Moment hierarchy for the mixed-spin (1/2, 1) Heisenberg model on a 1/8-depleted face-centred cubic lattice, J = (1, 0.2)

Spins 1/2 (A sites) and 1 (B sites) sit on an infinite face-centred cubic lattice with 1/8 of its sites removed. Its 3D cell has seven sites (A, B1 to B6), and B2(0,1,1) is B2 shifted by (0,1,1) cells. Each cell's 36 bonds form two symmetry classes:
class 1, J₁ = 1: B1–B2, B1–B2(0,1,1), B1–B3, B1–B3(0,1,0), B1–B4, B1–B4(1,0,0), B1–B6, B1–B6(1,0,1), B2–B3, B2–B3(0,0,−1), B2–B5, B2–B5(1,0,0), B2–B6, B2–B6(1,−1,0), B3–B4, B3–B4(1,−1,0), B3–B5, B3–B5(1,0,1), B4–B5, B4–B5(0,1,1), B4–B6, B4–B6(0,0,1), B5–B6, B5–B6(0,−1,0) (making a connected net)
class 2, J₂ = 0.2: A–B1(−1,0,0), A–B1(0,−1,0), A–B2(−1,0,0), A–B2(0,0,1), A–B3, A–B3(−1,0,0), A–B4, A–B4(0,−1,0), A–B5, A–B5(0,0,1), A–B6(0,−1,0), A–B6(0,0,1) (making a connected net)
H = Σ J Sᵢ·Sⱼ counts each bond once, with ħ = 1. Bound the ground-state energy per site, e.

Bounds and proved ranges are rounded outwards (lower ends down, upper ends up). Gaps and percentages come from the printed numbers.

Let c₁, c₂ be the means of ⟨S·S⟩ over each class. Then e = (24/7)c₁ + (12/35)c₂. Squares give a first bound. Their four-spin terms cancel by S×S = iS, and an unbonded pair is given its extreme S·S.
Let S be B1's spin, and L₁ the sum over B2, B2(0,1,1), B3, B3(0,1,0), B4, B4(1,0,0), B6, B6(1,0,1) and L₂ the sum over A(1,0,0), A(0,1,0). For U = −7.1 S − L₁ − 0.3 L₂ + iS×(L₁ + 0.3 L₂) and V = 7.1 + S·(L₁ + 0.3 L₂),
  0 ≤ U†·U + V² = 151.23 + 39.6 S·L₁ + 12.51 S·L₂ + 3L₁² + 1.8 L₁·L₂ + 0.27 L₂².
On average S·L₁ = 8c₁, S·L₂ = 2c₂, L₁² ≤ 56 + 16c₁, L₁·L₂ ≤ 4 + 8c₂ and L₂² ≤ 2, so 364.8 c₁ + 39.42 c₂ ≥ −326.97.
Multiplying by 0.009398 gives e ≥ −3.07287 + R, with the remainder R = 0.00019 c₁ − 0.02762 c₂ (rounded away from zero). Since c₁ ≥ −2 and c₂ ≤ 1/2, R ≥ −0.01419. So e ≥ −3.0871.

Any state bounds e from above. These repeat a unit along the given cell vectors, perhaps with commuting or disjoint gates on top, so that interval arithmetic can evaluate them on the infinite lattice.
optimized unit | repeated by | e ≤
seven unentangled spins | (1,0,0) (0,1,0) (0,0,1) | −1.7157
seven spins with 36 commuting gates exp(−iθSᶻSᶻ), one a bond, in local axes | (1,0,0) (0,1,0) (0,0,1) | −1.9382
one 7-site cluster | (1,0,0) (0,1,0) (0,0,1) | −1.8425
one 7-site cluster joined by two 3-site gates | (1,0,0) (0,1,0) (0,0,1) | −1.9104

The matrix ⟨P†Q⟩ over any list of operators is positive semidefinite in every state. A ground state averaged over symmetries keeps its energy, so entries can be equated under translations and 48 point operations, and many vanish or coincide by spin symmetries and time reversal. Optimizing over the remaining entries, or moments, is a semidefinite program, whose dual certificate is verified in interval arithmetic. Lists are centred on A and B1, with 1 included, and reach is the sum of an operator's sites' distances from the centre, in bonds. For example, with A, B3, B4 as sites 0 to 2, the matrix's real part, summed over components, includes
P \ Q | S₀ | S₁ | S₂ | iS₀×S₁ | iS₀×S₂
S₀ | 3/4 | c₂ | c₂ | −c₂ | −c₂
S₁ | c₂ | 2 | c₁ | c₂ | 0
S₂ | c₂ | c₁ | 2 | 0 | c₂
iS₀×S₁ | −c₂ | c₂ | 0 | 1 − (1/2)c₂ | (1/2)c₁
iS₀×S₂ | −c₂ | 0 | c₂ | (1/2)c₁ | 1 − (1/2)c₂

rung | operators added (how many at each centre) | moments | e ≥ | relative gap to −1.9382 | uncertified c₁, c₂ | seconds
1 | Sᵢ to reach 1 (13+11) | 10 | −3.4329 | 77% | −1.00, −0.03 | <0.1
2 | Sᵢ to reach 3 (133+127) | 104 | −3.4329 | 77% | −1.00, −0.03 | 0.2
3 | Sᵢ·Sⱼ on bonds to reach 3 (96+88) | 304 | −3.4329 | 77% | −1.00, −0.03 | 0.3
4 | Sᵢ×Sⱼ on bonds to reach 2 (36+26) | 368 | −2.2806 | 18% | −0.66, −0.02 | 0.8
5 | rank-2 SᵢSⱼ on bonds to reach 2 (36+26) | 368 | −2.2805 | 18% | −0.66, −0.03 | 0.7
6 | products of spins two steps apart to reach 2 (234+195) | 1313 | −2.1694 | 12% | −0.63, −0.03 | 3
7 | Sᵢ·Sⱼ on bonds to reach 4 (168+156); Sᵢ×Sⱼ on bonds to reach 4 (168+156); rank-2 SᵢSⱼ on bonds to reach 4 (168+156) | 3485 | −2.1561 | 11% | −0.63, −0.03 | 31
Rank 2 is the symmetric traceless part of the tensor product, and pairs two steps apart get all three products. Three-spin products live on connected triples, as Sᵢ(Sⱼ·Sₖ) and Sᵢ·(Sⱼ×Sₖ). The levels of a tetrahedron require 3c₁ + 3c₂ ≥ −3, but rungs 1, 2 and 3 have −3.09, −3.09 and −3.09. Rung 4 has −2.04. Here and below, a list inherits the bound of any list that it contains, where that is higher than its own solve gave.

Starting from rung 6's −2.1694, each group of operators is either dropped or extended by one shell, and the extensions' gains were used to choose rung 7:
operators | e ≥ if dropped | next reach (how many) | moments | e ≥ if extended
Sᵢ | −2.8160 | not run | – | –
Sᵢ·Sⱼ on bonds | −2.2477 | 4 (168+156) | 1818 | −2.1694
Sᵢ×Sⱼ on bonds | −2.2477 | 3 (96+88) | 1988 | −2.1563
rank-2 SᵢSⱼ on bonds | −2.1695 | 3 (96+88) | 1988 | −2.1694
products of spins two steps apart | −2.2805 | not run | – | –
three-spin products | absent | 2 (264+180) | 2843 | −2.1677
Dropping Sᵢ costs most, 0.6466 or 280% of that rung's gap. Of the extensions that were run, that of Sᵢ×Sⱼ on bonds gains most, 0.0131 or 5.7% of that rung's gap. Adding Sᵢ×Sⱼ on bonds gained 1.1523 at first, but only 0.0783 of that is lost by dropping them now.

Rung 7 raises the −3.0871 worked out above to −2.1561, with a separate certificate that isn't printed. So −2.1561 ≤ e ≤ −1.9382, which is 0.2225 to 0.4404 below the unentangled state's −1.7157. Minimizing and maximizing a mean under rung 6 and e ≤ −1.9382 bounds it too.
symmetry-averaged mean | rung 7, uncertified | best trial state | proved range
c₁ | −0.626 | −0.564 | −0.632 to −0.546
c₂ | −0.025 | −0.018 | −0.192 to 0.132
S·S on A–B1 (2 steps) | 0.015 | not run | −0.176 to 0.168
S·S on A–A(1,0,0) (2 steps) | −0.016 | not run | ≥ −0.174
S·S on A–B1(−1,0,1) (3 steps) | −0.007 | not run | −0.303 to 0.287
S·S on A–B3(0,1,0) (3 steps) | −0.008 | not run | −0.257 to 0.250

At other values of J₂, rung 6 and a state with commuting gates, its repeating unit and angles chosen afresh for each row, give these bounds, beside the rung's uncertified means:
J₂ | e ≥ | e ≤ | relative gap | c₁ | c₂ | S·S on A–B1
−0.4 | −2.1818 | −1.9462 | 12% | −0.63 | 0.05 | −0.04
−0.2 | −2.1693 | −1.9381 | 12% | −0.63 | 0.02 | −0.02
0 | −2.1649 | −1.9352 | 12% | −0.63 | 0.00 | 0.00
0.4 | −2.1832 | −1.9476 | 12% | −0.63 | −0.05 | 0.04
0.6 | −2.2065 | −1.9632 | 12% | −0.62 | −0.08 | 0.05
1 | −2.2842 | −2.0107 | 14% | −0.59 | −0.14 | 0.06